Temple's bound with a proved gap for a C₈H₄ hydrocarbon with two triangles and one pentagon in the Hubbard model

The molecule is C₈H₄, with the SMILES C=C1C2=C1C1=CC1=C2. Its eight carbons, numbered in that order, have one π orbital each, and the 10 bonds are 1–2–…–8, 2–4, 3–8 and 5–7. The Hamiltonian is H = −t Σ hᵢⱼ + U Σ nᵢ↑nᵢ↓, where hᵢⱼ = Σσ (c†ᵢσ cⱼσ + h.c.) hops along a bond. Here t = 1 and U = 1, so energies are in units of t.

With eight π electrons and total spin 0, this finite lattice model has 1,764 multiplets, with energies E₀ ≤ E₁ ≤ …. We bound E₀ from both sides, using only products of the Hamiltonian with vectors.

Bounds are rounded outwards: lower ones (including Temple's ρ) down, and upper ones (the mean energies) up. Differences and percentages come from the printed numbers.

Temple's inequality says that a state with mean energy m and variance σ² gives E₀ ≥ m − σ²/(ρ − m), provided that m < ρ ≤ E₁. It follows from ⟨(H − E₀)(H − ρ)⟩ ≥ 0. A Ritz value for E₁ is an upper bound, so it can't serve as ρ. But the repulsion is positive, so no level Eⱼ falls as U grows, and at U = 0 all are known. The Hückel levels are −2.6855, −1.8478, −0.7654, −0.3349, 0.7654, 1.2713, 1.7491 and 1.8478. Listing their occupations from the lowest up, the free singlets begin:

level | occupations | energy
E₀ | 2222 | −11.2672
E₁ | 22211 | −10.1669
E₂ | 22121 | −9.7364
E₃ | 222101 | −9.6610
E₄ | 221201 | −9.2305
E₅ | 2221001 | −9.1832
E₆ | 22210001 | −9.0845
E₇ | 22202 | −9.0666
E₈ | 2212001 | −8.7527
E₉–E₁₀ | 22120001, 21221 | −8.6540
E₁₁ | 22112 | −8.6361
E₁₂ | 222011 | −8.5607
E₁₃ | 22022 | −8.2056

The free E₁ gives ρ = −10.167, but at U = 1 the best trial state has m = −9.320567, which is above it. So start from E₁₃ ≥ −8.206 and raise U in steps, with the start and the steps planned from the numerical low spectrum up to the final U. Eⱼ ≥ x means that at most j levels lie below x, so finding i of them in a window under x leaves at most j − i below the window, there and at all larger U. Residuals verify each value to 10⁻⁴ (0.03 s in all, without the planning).

U | known | eigenvalues found below that | conclusion
0.15 | E₁₃ ≥ −8.206 | −8.2487, −8.3189, −8.3304, −8.3345, −8.43493 | E₈ ≥ −8.436
0.25 | E₈ ≥ −8.436 | −8.5159, −8.5730, −8.6773, −8.7156 | E₄ ≥ −8.716
0.45 | E₄ ≥ −8.716 | −8.7335, −8.8517 | E₂ ≥ −8.852
0.7 | E₂ ≥ −8.852 | −8.8561 | E₁ ≥ −8.857

So ρ = −8.857 is valid at U = 1, whereas such a chain from E₄ or E₈ is estimated to end near −9.40 or −9.22. The trial states are Lanczos vectors grown from the free ground singlet, which has Σ⟨nᵢ↑nᵢ↓⟩ = 0.4788 + 2×0.2012 + 2×0.2115 + 0.2823 + 0.1188 + 0.3785 = 2.0838, and so m ≈ −11.2672 + 1×2.0838. The tridiagonal matrix begins with −9.18, −3.42, −2.70, 0.09, 0.25 on its diagonal and 0.82, 2.18, 3.54, 4.54 beside it. Lehmann's bound is Temple's for the vector of the same Krylov space that makes it highest. Widths are shares of the 0.138 that m gains in all.

Lanczos steps | m ≥ E₀ | σ² | ρ − m | Temple | width | Lehmann | width
0 | −9.183 | 0.669 | 0.326 | −11.24 | 1491% | −11.24 | 1491%
1 | −9.297 | 0.0903 | 0.440 | −9.51 | 154% | −9.48 | 133%
2 | −9.3127 | 0.0330 | 0.4557 | −9.386 | 53% | −9.363 | 36%
3 | −9.3172 | 0.0128 | 0.4602 | −9.346 | 21% | −9.335 | 13%
4 | −9.3191 | 0.00614 | 0.4621 | −9.333 | 10% | −9.3263 | 5.2%
6 | −9.3202 | 0.00130 | 0.4632 | −9.3231 | 2.1% | −9.3217 | 1.1%
8 | −9.320497 | 0.000303 | 0.463497 | −9.32116 | 0.48% | −9.32080 | 0.22%
10 | −9.320553 | 0.000082 | 0.463553 | −9.32073 | 0.13% | −9.320627 | 0.054%
12 | −9.320567 | 0.0000153 | 0.463567 | −9.320601 | 0.025% | −9.320584 | 0.012%

Taking E₀ ≈ −9.320567, after one step the upper bound is off by 0.024 and Temple's by 0.19. The inequality allows the admixed states to sit at ρ, 0.464 above E₀, while their typical excitation energy σ²/(m − E₀) is 0.0903/0.024 ≈ 3.8. The numerical E₁ ≈ −8.339 in place of ρ would narrow Temple's last bracket by a factor of 2.12. Temple's last bound is −9.320601, and Lehmann's best gives −9.320584 ≤ E₀ ≤ −9.320567. This singlet is nondegenerate, with the next at least 0.463567 higher.